Intermediate Hamiltonians for a potential that changes its power

In the continuum in three dimensions, H = −∇² + V(r) (ħ = 1, mass ½), with V(r) = 30r√(1 + r²). Bound the lowest level E with ℓ = 0 and with ℓ = 1, by splitting off a solvable harmonic Hamiltonian H₀ and projecting the rest on N functions. Errors, in brackets, are relative to the kinetic energy.

Bounds are rounded outwards (lower ones down, upper ones up). Errors come from the printed numbers.

Write H = H₀ + W with W > 0. By Cauchy–Schwarz, W ≥ Σ|i⟩(B⁻¹)ᵢⱼ⟨j| for any N functions, where Bᵢⱼ = ⟨i|1/W|j⟩. Bazley takes H₀'s lowest eigenstates, so the levels are bounded below by those of an N×N matrix, but capped at the first level of H₀ that is left out. Ritz's upper bound uses ⟨i|W|j⟩ in place of B⁻¹. Integrals and eigenvalues are enclosed in interval arithmetic, and errors are measured from the middle of a validated node count's interval. The tables give that matrix's lowest eigenvalue, the cap, and the resulting bounds.

For ℓ = 0, 24.858762 < E < 24.858763, with a kinetic energy near 9.48, and the next level is between 48.45773 and 48.45774, with a kinetic energy near 20.2. The base potential 29.16r² leaves W = 30r√(1 + r²) − 29.16r². H₀'s levels begin 16.2, 37.8 and 59.4, and its first two reduced radial functions are r e^(−27r²/10) and (1 − 18r²/5)r e^(−27r²/10). In the first, ⟨1/W⟩ ≈ 0.1257902, whose inverse 7.94974 replaces ⟨W⟩ ≈ 8.88187. For N = 2, with normalized functions, B ≈ [[0.1257902, 0.03391997], [0.03391997, 0.1127605]] and B⁻¹ ≈ [[8.65152, −2.60250], [−2.60250, 9.65122]].
N | matrix's lowest | cap | lower | Ritz | lower, next level
1 | 24.1497 | 37.8 | 24.14 (7.6%) | 25.09 (2.4%) | 37.8 (53%)
2 | 24.556 | 59.4 | 24.55 (3.3%) | 24.894 (0.37%) | 47.74 (3.6%)
3 | 24.716 | 81 | 24.71 (1.6%) | 24.8682 (0.10%) | 48.10 (1.8%)
4 | 24.7808 | 102.6 | 24.780 (0.83%) | 24.8623 (0.037%) | 48.27 (0.93%)
6 | 24.8272 | 145.8 | 24.827 (0.34%) | 24.85955 (0.0083%) | 48.395 (0.31%)

Lowering the base to 29.16r² − 32 makes W more nearly constant, but lowers the caps. In its lowest state, ⟨1/W⟩ ≈ 0.02454707, whose inverse 40.7381 replaces ⟨W⟩ ≈ 40.8819. For N = 2, with normalized functions, B ≈ [[0.0245471, 0.00125977], [0.00125977, 0.0235644]] and B⁻¹ ≈ [[40.8501, −2.18388], [−2.18388, 42.5536]].
N | matrix's lowest | cap | lower | Ritz | lower, next level
1 | 24.9381 | 5.8 | 5.8 (201%) | 25.09 (2.4%) | 5.8 (211%)
2 | 24.8472 | 27.4 | 24.847 (0.12%) | 24.894 (0.37%) | 27.4 (104%)
3 | 24.84889 | 49 | 24.8488 (0.11%) | 24.8682 (0.10%) | 48.444 (0.068%)
4 | 24.85259 | 70.6 | 24.8525 (0.066%) | 24.8623 (0.037%) | 48.445 (0.063%)
6 | 24.85615 | 113.8 | 24.8561 (0.028%) | 24.85955 (0.0083%) | 48.4524 (0.026%)
The cap sets the lower bound on E at N = 1.
The lowered base gives the better lower bound on E at N = 2, 3, 4 and 6.

For ℓ = 1, 37.458807 < E < 37.458808, with a kinetic energy near 14.9, and the next level is between 60.22330 and 60.22331, with a kinetic energy near 25.7. With the base 29.16r², H₀'s levels begin 27, 48.6 and 70.2, and its first two reduced radial functions are r²e^(−27r²/10) and (1 − 54r²/25)r²e^(−27r²/10). In the first, ⟨1/W⟩ ≈ 0.0980947, whose inverse 10.1942 replaces ⟨W⟩ ≈ 10.6053. For N = 2, with normalized functions, B ≈ [[0.09809471, 0.01699882], [0.01699882, 0.09300542]] and B⁻¹ ≈ [[10.52767, −1.924167], [−1.924167, 11.10375]].
N | matrix's lowest | cap | lower | Ritz | lower, next level
1 | 37.194 | 48.6 | 37.19 (1.8%) | 37.61 (1.0%) | 48.6 (45%)
2 | 37.36195 | 70.2 | 37.361 (0.66%) | 37.477 (0.12%) | 59.86 (1.4%)
3 | 37.4201 | 91.8 | 37.420 (0.26%) | 37.4630 (0.028%) | 60.06 (0.64%)
4 | 37.4408 | 113.4 | 37.440 (0.13%) | 37.4602 (0.0093%) | 60.154 (0.27%)
6 | 37.45339 | 156.6 | 37.4533 (0.037%) | 37.45904 (0.0016%) | 60.204 (0.075%)

Lowering the base to 29.16r² − 32 makes W more nearly constant, but lowers the caps. In its lowest state, ⟨1/W⟩ ≈ 0.02351847, whose inverse 42.5198 replaces ⟨W⟩ ≈ 42.6053. For N = 2, with normalized functions, B ≈ [[0.023518468, 0.00094673716], [0.00094673716, 0.022987725]] and B⁻¹ ≈ [[42.59039, −1.754062], [−1.754062, 43.57372]].
N | matrix's lowest | cap | lower | Ritz | lower, next level
1 | 37.5198 | 16.6 | 16.6 (140%) | 37.61 (1.0%) | 16.6 (170%)
2 | 37.45496 | 38.2 | 37.4549 (0.026%) | 37.477 (0.12%) | 38.2 (86%)
3 | 37.45521 | 59.8 | 37.4552 (0.024%) | 37.4630 (0.028%) | 59.80 (1.6%)
4 | 37.45679 | 81.4 | 37.4567 (0.014%) | 37.4602 (0.0093%) | 60.2169 (0.025%)
6 | 37.458139 | 124.6 | 37.45813 (0.0045%) | 37.45904 (0.0016%) | 60.2210 (0.0090%)
The cap sets the lower bound on E at N = 1.
The lowered base gives the better lower bound on E at N = 2, 3, 4 and 6.